Testing whether energies add for a cubic-plus-quartic potential on the line

A particle on the line has H = −d²/dx² + V with V = x⁴/4 + 2|x|³ (ħ²/2m = 1). E₀ is its lowest energy among odd states. Writing ψ = xf(|x|) makes f a radial function in 3 dimensions, with ∇²f = f″ + 2f′/x and weight x². Below, x stands for |x|. Let e₁ and e₂ be the corresponding energies with V replaced by V₁ = 2x³ and by V₂ = x⁴/4. Prove or refute the claim E₀ ≥ e₁ + e₂.

Bounds are rounded outwards (lower ones down, upper ones up). Percentages and bounds on e₁ + e₂ come from the rounded numbers as printed.

Adding the two Hamiltonians counts the kinetic energy twice, so the claim is not automatic. For real W(x), integrating ‖f′ + Wf‖² by parts gives H = A†A + U, with A = d/dx + W and U = V + div W − W², where div W = W′ + 2W/x (it is enough to treat f that vanish near x = 0). As A†A ≥ 0, H ≥ inf U, and a number lies under U if the difference can be written with no negative term.

For V₁. With W = ax, U = 2x³ − a²x² + 3a, and inf U is largest near a = 1.68. For W = 3x/2,
  div W = 9/2 and W² = 9x²/4
  U = 2x³ − 9x²/4 + 9/2
  U − 261/64 = 2x³ − 9x²/4 + 27/64 = (x − 3/4)²(2x + 3/4) ≥ 0
so e₁ ≥ 261/64 > 4.07.

For V₂. With W = ax, U = x⁴/4 − a²x² + 3a, and inf U is largest near a = 0.909. For W = x,
  div W = 3 and W² = x²
  U = x⁴/4 − x² + 3
  U − 2 = x⁴/4 − x² + 1 = (1/4)(x² − 2)² ≥ 0
so e₂ ≥ 2.

For V. The state f = e^(−a²x²/2) has ⟨xⁿ⁺²⟩/⟨xⁿ⟩ = (n + 3)/(2a²) and ⟨x⟩ = 2/(√π·a), and kinetic energy 3a²/2. So ⟨H⟩ = 3a²/2 + 15/(16a⁴) + 8/(√π·a³), which has a minimum near a = 1.40, and a = 4/3 gives E₀ ≤ 8/3 + 1215/4096 + 27/(8√π) < 4.87.

So E₀ ≤ 4.87 < 6.07 ≤ e₁ + e₂, and the claim is false. Numerically (uncertified) e₁ ≈ 4.553, e₂ ≈ 2.394 and E₀ ≈ 4.808, so the sum is off by 44% of the height above the bottom of the well.